Certified bond orders and spin densities of a seven-site piece of the square lattice in the Hubbard model

The sites, with one orbital each, lie on a square grid:

         1   2
 3   4   5   6
     7

The seven nearest-neighbour bonds are 1–2, 3–4–5–6, 1–5, 2–6 and 4–7. The Hamiltonian is H = −Σ tᵢⱼhᵢⱼ + U Σ nᵢ↑nᵢ↓, where hᵢⱼ = Σσ (c†ᵢσ cⱼσ + h.c.) hops along a bond. The hopping tᵢⱼ is 0.5 on 3–4 and 4–7, and 1 on the other bonds, with U = 3.

Consider the lowest state of this finite lattice model with five electrons and total spin S = Sᶻ = 1/2, or the equal mixture if there are several. We bound its expectation values of 12 local operators X, such as h₄₅, Sᶻ₃, n₃↑n₃↓ and S₃·S₄. A bond's order is ⟨hᵢⱼ⟩/2.

Bounds are rounded outwards (lower ones down, upper ones up, after a tiny safety margin that can shift even round values). Ratios and percentages come from the printed numbers.

The one-electron levels are ±2.153, ±0.929 and 0 (three times), so five free electrons leave an open shell, with one in the three orbitals at 0. A Lanczos vector of spin 1/2 over 735 determinants shows that the lowest doublet has ⟨H⟩ ≤ −4.6779, against −4.2146 for the best determinant found, a correlation energy of 0.4633. So that doublet's ⟨X⟩ lies between the least and greatest values over all moments that obey its ceiling on ⟨H⟩, make ⟨A†B⟩ a positive semidefinite matrix, and have ⟨A†Z⟩ = 0 for Z = Σnᵢ − 5 and the total Sᶻ − 1/2 and S⁺. They are also invariant under the four permutations of the sites that preserve H. A and B run over 1, cᵢσ, nᵢ, nᵢ↑nᵢ↓, cᵢ↑cᵢ↓ and the spins Sᵢ and the families below, together with adjoints, spin-rotated images and i ↔ j.

level | added | moments | ⟨H⟩ ≥ | room under the ceiling | room/correlation energy | seconds for all X
1 | nᵢ↓cᵢ↑ on the 7 sites | 233 | −5.0411 | 0.3632 | 78% | 1.6
2 | Sᶻᵢcⱼ↑ + S⁻ᵢcⱼ↓ on the 7 bonds; Sᶻᵢcₖ↑ + S⁻ᵢcₖ↓ on the 7 pairs i, k two bonds apart | 739 | −4.7490 | 0.0711 | 15% | 16
3 | nᵢcⱼ↑ on the 7 bonds; c†ⱼ↓cᵢ↑cᵢ↓ on the 7 bonds; c†c and cc on all 21 pairs (the D, Q and G conditions) | 1816 | −4.6972 | 0.0193 | 4.2% | 130
4 | stationarity conditions, ⟨[H, A†B]⟩ = 0, true of any eigenstate, for A and B of the form cᵢ↑ or nᵢ↓cᵢ↑ | 1816 | −4.6943 | 0.0164 | 3.5% | 110

Each end of each interval on ⟨X⟩ has its own verified certificate.

X | level 1 | level 2 | level 3 | level 4 | symmetry-averaged trial state
h₁₂ | [0.59, 1.31] | [0.84, 1.17] | [0.935, 1.104] | [0.994, 1.051] | 1.033
h₁₅ | [0.40, 1.19] | [0.61, 0.99] | [0.700, 0.894] | [0.770, 0.825] | 0.796
h₃₄ | [0.21, 1.24] | [0.56, 0.99] | [0.680, 0.888] | [0.755, 0.824] | 0.785
h₄₅ | [0.19, 1.54] | [0.78, 1.30] | [0.925, 1.190] | [1.011, 1.093] | 1.066
h₄₅ − h₃₄ | [−0.86, 1.10] | [−0.12, 0.61] | [0.090, 0.447] | [0.196, 0.322] | 0.281
Sᶻ₁ | [−0.21, 0.30] | [−0.09, 0.13] | [−0.021, 0.050] | [−0.009, 0.041] | 0.003
Sᶻ₃ | [−0.17, 0.36] | [0.07, 0.35] | [0.222, 0.318] | [0.235, 0.312] | 0.304
Sᶻ₄ | [−0.24, 0.37] | [−0.19, 0.19] | [−0.088, 0.030] | [−0.067, 0.002] | −0.045
n₃↑n₃↓ | [−0.001, 0.087] | [0.000, 0.043] | [0.0036, 0.0270] | [0.0105, 0.0163] | 0.0133
n₄↑n₄↓ | [−0.01, 0.24] | [0.014, 0.142] | [0.0386, 0.1082] | [0.0642, 0.0786] | 0.0736
S₁·S₅ | [−0.64, 0.59] | [−0.174, −0.020] | [−0.111, −0.052] | [−0.099, −0.062] | −0.077
S₃·S₄ | [−0.63, 0.60] | [−0.32, −0.05] | [−0.260, −0.129] | [−0.229, −0.162] | −0.202

Level 3 proves that ⟨h₄₅⟩ > ⟨h₃₄⟩. No level proves that the spin density on site 4 is negative, as in the trial state. Subtracting level 4's intervals of h₄₅ and h₃₄ would give [0.187, 0.338], 1.20 times as wide as bounding the difference itself. Stationarity narrows the intervals by 20% for Sᶻ₃ up to 79% for n₄↑n₄↓.

A worse trial state raises the ceiling. At level 3 the interval for h₃₄ then grows like this:

ceiling raised by | room | interval | width/√room
0 | 0.0193 | [0.680, 0.888] | 1.5
0.02 | 0.0393 | [0.630, 0.929] | 1.5
0.06 | 0.0793 | [0.554, 0.985] | 1.5
0.3 | 0.3193 | [0.240, 1.171] | 1.6

From the first row to the third, the width goes as the room to the power 0.52, near the ½ expected if the least energy at fixed ⟨X⟩ is quadratic in ⟨X⟩.